Two-sided bounds on the π ionization energies of 1,4-cyclohexadiene

1,4-Cyclohexadiene, C₆H₈, has the SMILES C1=CCC=CC1, whose order numbers its heavy atoms. Its heavy atoms are held planar, with these (x, y, z) in Å and their images under x → −x, y → −y and z → −z: C1 (0, −1.26, −0.67), C3 (0, 0, 1.50), H on C3 (−0.87, 0, 2.18). The other hydrogens lie on the outer bisectors, with C–H = 1.09 Å. π means odd in x. Ĥ is the Coulomb Hamiltonian of 8 π electrons (36 more are frozen) in 8 orbitals: π₁² π₂² π₃² π₄² of Hartree–Fock (RHF) in cc-pVDZ, and the 4 virtual π combinations closest to the STO-3G space. Its rounded integrals define a finite-basis problem, not the continuum one. Energies are in eV, with totals counted from E(RHF) = −231.852 Eh. The Fock levels are π₁ −16.09 (33% on H), π₂ −15.16 (45% on H), π₃ −9.78, π₄ −8.96, π₅ 7.84, π₆ 8.01, π₇ 17.39 (48% on H) and π₈ 18.58 (40% on H). Percentages are uncertified weights of orbitals on atoms (all H together) and, below, of vectors in excitations i → a of the RHF determinant (only the largest are listed).

ψ is the lowest of 480 ¹Ag states (in D₂h). Bound the vertical ionization energies I₁ ≤ I₂ ≤ …, counted within each symmetry, to ²B₃u, ²B₁g and ²B₂g states of C₆H₈⁺ in the same orbitals, with trial spaces of up to n + 1 holes and n particles (1h, 2h1p, …) and sharp floors under higher levels. Bounds are rounded outwards. Widths are taken from the printed bounds; other table entries, intermediate steps and diagnostics use unrounded values.

As exceptions, the intervals for I + ε and comparisons between bounds come from the printed numbers. In the tables, the Ritz value θ₁ is an upper bound, and so is rounded up.

A converged Temple bound fixes ψ's energy at −1.8594. Counted from there, Ritz values θ_j are upper bounds on I_j. Let W be the Gram matrix of their residuals, with W₁₁ = σ₁². Let β_m be level m + 1, rounded down after an untimed diagonalization and proved by a Cholesky factorization, so that I_(m+1) ≥ β_m. If θ_m < β_m, the eigenvalues of the m×m matrix θ_j δ_jk − W_jk/√((β_m − θ_j)(β_m − θ_k)) are lower bounds on I₁ to I_m (Lehmann; Temple for m = 1).

²B₃u has 602 states, beginning with 94% π₄ hole, 89% π₁ hole, 48% π₂ π₃ → π₆ and 34% π₃² π₄ → π₆², and β₁ = 15.81, β₂ = 21.28 and β₃ = 23.68. The bare π₄ hole has θ = 8.956 + 1.859, and 13% of its variance is from 2h1p terms; its largest part is 17% π₁ π₂ π₄ → π₇ π₈. At 2h1p, θ₁ = 10.541, θ₂ = 17.252, W₁₁ = 34.76, W₂₂ = 34.80 and |W₁₂| = 0.09470. Temple gives I₁ ≥ 10.541 − 34.76/(15.81 − 10.541) ≈ 3.94. For m = 2 the diagonal is 10.541 − 34.76/10.739 = 7.30 and 17.252 − 34.80/4.028 = 8.61, and the coupling 0.09470/√(10.739×4.028) = 0.0144, so I₁ ≥ 7.30 and I₂ ≥ 8.61.
space | size | ms | θ₁ | σ₁ | I₁ ≥ (m = 1) | I₁ ≥ (m = 2) | I₁ ≥ (m = 3) | I₂ without β₁
1h | 2 | 2 | 10.82 | 6.41 | 2.59 | 3.55 | – | [6.95, 17.96]
2h1p | 18 | 2 | 10.55 | 5.90 | 3.94 | 7.30 | −9.51 | [8.61, 17.26]
3h2p | 108 | 3 | 9.38 | 1.61 | 8.97 | 9.15 | 8.38 | [15.03, 15.94]
4h3p | 299 | 11 | 9.36 | 1.29 | 9.09 | 9.21 | 9.23 | [15.56, 15.87]
5h4p | 495 | 26 | 9.3268 | 0.175 | 9.3220 | 9.3242 | 9.3246 | [15.808, 15.821]
6h5p | 581 | 41 | 9.3266 | 0.112 | 9.3246 | 9.3255 | 9.3256 | [15.8157, 15.8195]
At 5h4p, m = 3 is 2.2 times as tight as Temple. At 2h1p, m = 3 is 3.0 times looser than Temple.

²B₁g has 574 states, beginning with 94% π₃ hole, 45% π₂ π₃ → π₅, 37% π₃ π₄² → π₆² and 40% π₂ π₄ → π₆, and β₁ = 21.29, β₂ = 23.03 and β₃ = 25.74. The bare π₃ hole has θ = 9.777 + 1.859, and 12% of its variance is from 2h1p terms; its largest part is 17% π₁ π₂ π₃ → π₇ π₈. At 2h1p, Temple gives I₁ ≥ 11.369 − 5.814²/(21.29 − 11.369) ≈ 7.96.
space | size | ms | θ₁ | σ₁ | I₁ ≥ (m = 1) | I₁ ≥ (m = 2) | I₁ ≥ (m = 3)
1h | 1 | 1 | 11.64 | 6.24 | 7.59 | – | –
2h1p | 13 | 3 | 11.37 | 5.81 | 7.96 | −61.13 | –
3h2p | 99 | 3 | 10.28 | 1.55 | 10.05 | −1.33 | 10.09
4h3p | 285 | 10 | 10.254 | 1.22 | 10.118 | 10.136 | 10.157
5h4p | 476 | 27 | 10.2314 | 0.164 | 10.2288 | 10.2291 | 10.2295
6h5p | 558 | 39 | 10.2311 | 0.0974 | 10.2302 | 10.2303 | 10.2304
At 4h3p, m = 3 is 1.4 times as tight as Temple. At 3h2p, m = 2 is 50 times looser than Temple.

²B₂g has 602 states, beginning with 89% π₂ hole, 48% π₄² → π₅, 43% π₃ π₄ → π₆ and 52% π₃ π₄ → π₆, and β₁ = 15.64, β₂ = 17.86 and β₃ = 22.19. The bare π₂ hole has θ = 15.164 + 1.859, and 21% of its variance is from 2h1p terms; its largest part is 20% π₂ π₃ π₄ → π₅ π₆. At 3h2p, Temple gives I₁ ≥ 14.936 − 2.277²/(15.64 − 14.936) ≈ 7.57.
space | size | ms | θ₁ | σ₁ | I₁ ≥ (m = 1) | I₁ ≥ (m = 2) | I₁ ≥ (m = 3)
1h | 1 | 1 | 17.03 | 7.02 | – | – | –
2h1p | 21 | 3 | 16.27 | 5.81 | – | −6.64 | 8.50
3h2p | 107 | 4 | 14.94 | 2.28 | 7.57 | 4.20 | 10.45
4h3p | 303 | 12 | 14.87 | 1.59 | 11.61 | 14.01 | 14.51
5h4p | 494 | 26 | 14.814 | 0.315 | 14.693 | 14.780 | 14.799
6h5p | 584 | 45 | 14.8122 | 0.181 | 14.7727 | 14.8014 | 14.8077
At 4h3p, m = 3 is 9.1 times as tight as Temple.

The best bounds, including those from β, compare with Koopmans' theorem (ε is the Fock level, as rounded) as follows, for the distinct tabulated levels enclosed to within 2 eV:
state | largest part | I | width/I | Koopmans' −ε | I + ε
1 ²B₃u | 94% π₄ hole | [9.3256, 9.3266] | 0.011% | 8.96 | [0.3656, 0.3666]
1 ²B₁g | 94% π₃ hole | [10.2304, 10.2311] | 0.0068% | 9.78 | [0.4504, 0.4511]
1 ²B₂g | 89% π₂ hole | [14.8077, 14.8122] | 0.030% | 15.16 | [−0.3523, −0.3478]
2 ²B₃u | 89% π₁ hole | [15.8157, 15.8195] | 0.024% | 16.09 | [−0.2743, −0.2705]